Handy–Bessis bounds for the potential r (four dimensions, ℓ = 3)

A particle in four dimensions has H = ½p² + V(r), with V = r and ħ = m = 1. Its angular momentum is ℓ = 3. Bound the lowest level of this sector, E₀.

Bounds, including derived ones, are rounded outwards (lower ones down, upper ones up). Widths and widening factors come from the printed numbers.

The reduced radial function u obeys −0.5u″ + Uu = Eu, with U = 7.875r⁻² + r, and vanishes at the origin like r^(9/2). The lowest state has no node, so μₜ = ∫rᵗ Gu dr, with G = r^(9/2), are the moments of a positive measure. For a test function Gh, (H − E)Gh = GR with
  R = −0.5h″ − 4.5r⁻¹h′ + (r − E)h.
At E = E₀, ∫GRu dr = 0. Taking h = rᵗ gives
  μₜ₊₁ − Eμₜ − 0.5t(t + 8)μₜ₋₂ = 0
With μ₀ = 1, in terms of E and μ₋₁,
  μ₁ = E
  μ₂ = E² + 4.5μ₋₁
  μ₃ = 10 + E³ + 4.5Eμ₋₁
  μ₄ = 26.5E + E⁴ + 4.5E²μ₋₁
  μ₅ = 50.5E² + E⁵ + 108μ₋₁ + 4.5E³μ₋₁

Their Hankel matrix must be positive, also when weighted by r⁻¹. For instance,
  μ₋₁μ₁ − 1 = −1 + Eμ₋₁ ≥ 0
  μ₂ − μ₁² = 4.5μ₋₁ ≥ 0
Where that fails, some h has R > 0, which the integral above forbids at E₀. At E = 4,
  h = r⁵ + 300r⁴ − 6000r³ + 45000r² − 152500r + 199000
  h′ = 5r⁴ + 1200r³ − 18000r² + 90000r − 152500
  h″ = 20r³ + 3600r² − 36000r + 90000
  R = r⁶ + 296r⁵ − 7200r⁴ + 68967.5r³ − 339700r² + 908000r − 1246000 + 686250r⁻¹
R is positive for r > 0, with minimum 250 at r ≈ 5.39. As h > 0 too, the local energy E + R/h exceeds E, and E₀ > 4 (Barta).
At E = 4.9,
  h = r⁷ + 200r⁶ − 6500r⁵ + 78000r⁴ − 440000r³ + 1065000r² − 180000r − 2360000
  h′ = 7r⁶ + 1200r⁵ − 32500r⁴ + 312000r³ − 1320000r² + 2130000r − 180000
  h″ = 42r⁵ + 6000r⁴ − 130000r³ + 936000r² − 2640000r + 2130000
  R = r⁸ + 195.1r⁷ − 7480r⁶ + 109797.5r⁵ − 830600r⁴ + 3432250r³ − 7270500r² + 5782000r + 914000 + 810000r⁻¹
R is positive for r > 0, with minimum 1700 at r ≈ 5.59. Here h changes sign at r ≈ 4.75. Kept only where h < 0, so that hR < 0, the test function is a trial state of energy below E, so E₀ < 4.9.
The table has the best bounds found as more moments are used, each with an exactly checked h. Diagonalization guides the search for E. The interval's width is relative to the first excitation energy in this sector, E₁ − E₀ ≈ 0.985.

moments up to | matrix size | E₀ | width | seconds
r² | 2 | none | — | 0.06
r⁴ | 3 | ≥ 3.28 | — | 0.04
r⁶ | 4 | [4.09, 6.78] | 2.7 | 0.06
r⁸ | 5 | [4.266, 4.70] | 0.44 | 0.04
r¹⁰ | 6 | [4.295, 4.339] | 0.045 | 0.05
r¹² | 7 | [4.296, 4.3119] | 0.016 | 0.07
r¹⁴ | 8 | [4.3076, 4.3096] | 0.0020 | 0.07
r¹⁶ | 9 | [4.30889, 4.3096] | 7.2×10⁻⁴ | 0.09
r²⁰ | 11 | [4.308999, 4.3090231] | 2.4×10⁻⁵ | 0.1
r²⁴ | 13 | [4.30901799, 4.3090188] | 8.2×10⁻⁷ | 0.2
r²⁸ | 15 | [4.309018144, 4.309018168] | 2.4×10⁻⁸ | 0.2

With moments up to r¹⁰: leaving out the matrix weighted by r⁻¹ widens the interval to [4.295, 4.42], by a factor of 2.8. Any positive factor may multiply both the measure and the test function, which changes the recursion. With moments up to r¹⁰, and factors scaled to the diagonalized state's size:

factor | E₀ | width
exp(−0.7r) | [4.3060, 4.3117] | 0.0058
exp(−2r) | [4.30887, 4.3096] | 7.4×10⁻⁴
exp(−4r) | [4.3074, 4.3104] | 0.0030

With the factor exp(−2r),
  R = −0.5h″ + (2 − 4.5r⁻¹)h′ + (r − 2 + 9r⁻¹ − E)h
  μₜ₊₁ − [2 + E]μₜ + (2t + 9)μₜ₋₁ − 0.5t(t + 8)μₜ₋₂ = 0
At E = 4.3,
  h = r⁵ − 10r⁴ + 16r³ + 67r² − 66r + 81
  h′ = 5r⁴ − 40r³ + 48r² + 134r − 66
  h″ = 20r³ − 120r² + 96r + 134
  R = r⁶ − 16.3r⁵ + 98r⁴ − 236.3r³ − 8.1r² + 1103.8r − 1906.3 + 1026r⁻¹
R is positive for r > 0, with minimum 0.13 at r ≈ 2.91. Also h > 0, so E₀ > 4.3.
At E = 4.3105,
  h = r⁷ − 15r⁶ + 60r⁵ + 74r⁴ − 740r³ + 754r² − 1770r + 160
  h′ = 7r⁶ − 90r⁵ + 300r⁴ + 296r³ − 2220r² + 1508r − 1770
  h″ = 42r⁵ − 450r⁴ + 1200r³ + 888r² − 4440r + 1508
  R = r⁸ − 21.3105r⁷ + 177.6575r⁶ − 672.13r⁵ + 563.023r⁴ + 4731.77r³ − 19404.117r² + 33341.585r − 28019.68 + 9405r⁻¹
R is positive for r > 0, with minimum 0.42 at r ≈ 3.60. Here h changes sign at r ≈ 0.0938 and 6.08, so E₀ < 4.3105.

moments up to | E₀ with this factor | width | seconds
r² | ≥ 4.13 | — | 0.01
r⁴ | [4.13, 4.354] | 0.23 | 0.02
r⁶ | [4.303, 4.354] | 0.052 | 0.03
r⁸ | [4.304, 4.3101] | 0.0062 | 0.03
r¹⁰ | [4.30887, 4.3096] | 7.4×10⁻⁴ | 0.04
r¹² | [4.308976, 4.309036] | 6.1×10⁻⁵ | 0.04
r¹⁴ | [4.3090142, 4.3090206] | 6.5×10⁻⁶ | 0.07
r¹⁶ | [4.30901805, 4.3090190] | 9.6×10⁻⁷ | 0.08
r²⁰ | [4.309018160, 4.309018171] | 1.1×10⁻⁸ | 0.1

Together, these bounds put E₀ in [4.309018160, 4.309018168].

Perturbation theory about the Coulomb potential −9/r, whose lowest state is r^(9/2) exp(−2r), multiplies that state by 1 + h₁ + h₂ + …, with
  h₁ = 2r − 0.25r²
  h₂ = (705r² − 184r³ + 12r⁴)/384
Its partial sums, of the terms as rounded, compare with the best bounds on E₀ as follows.

order | energy term | sum | (sum − nearer bound)/(E₁ − E₀)
0 and 1 | 4.5 | 4.50000 | 0.19
2 | −23/64 ≈ −0.35938 | 4.14062 | −0.17
3 | 305/1024 ≈ 0.29785 | 4.43847 | 0.13
4 | ≈ −0.19981 | 4.23866 | −0.071
5 | ≈ 0.07719 | 4.31585 | 0.0069
6 | ≈ 0.03159 | 4.34744 | 0.039

Let E* be the lowest level for ℓ = 4. With test functions r^(11/2) exp(−2r) h,
  R = −0.5h″ + (2 − 5.5r⁻¹)h′ + (r − 2 + 11r⁻¹ − E)h
  μₜ₊₁ − [2 + E]μₜ + (2t + 11)μₜ₋₁ − 0.5t(t + 10)μₜ₋₂ = 0
  μ₋₁ = (2 + E − μ₁)/11
  μ₂ = −12 + 0.5E + 1.5μ₁ + Eμ₁
  μ₃ = −12 − 11E + 0.5E² − 12μ₁ + 3.5Eμ₁ + E²μ₁
At E = 4.87,
  h = r⁵ − 10r⁴ + 10r³ + 115r² − 150r + 141
  h′ = 5r⁴ − 40r³ + 30r² + 230r − 150
  h″ = 20r³ − 120r² + 60r + 230
  R = r⁶ − 16.87r⁵ + 99.7r⁴ − 181.2r³ − 490.05r² + 2701.5r − 4298.67 + 2376r⁻¹
R is positive for r > 0, with minimum 0.19 at r ≈ 3.08. Also h > 0, so E* > 4.87.
At E = 4.94,
  h = r⁵ + 3000r³ − 16000r² − 3000r + 12000
  h′ = 5r⁴ + 9000r² − 32000r − 3000
  h″ = 20r³ + 18000r − 32000
  R = r⁶ − 6.94r⁵ + 3021r⁴ − 36857.5r³ + 159040r² − 265680r + 69720 + 148500r⁻¹
R is positive for r > 0, with minimum 210 at r ≈ 4.06. Here h changes sign at r ≈ 0.839 and 5.33, so E* < 4.94.
Moments up to r²⁰ put E* in [4.880204784, 4.880204797], and E* − E₀ in [0.571186616, 0.571186637].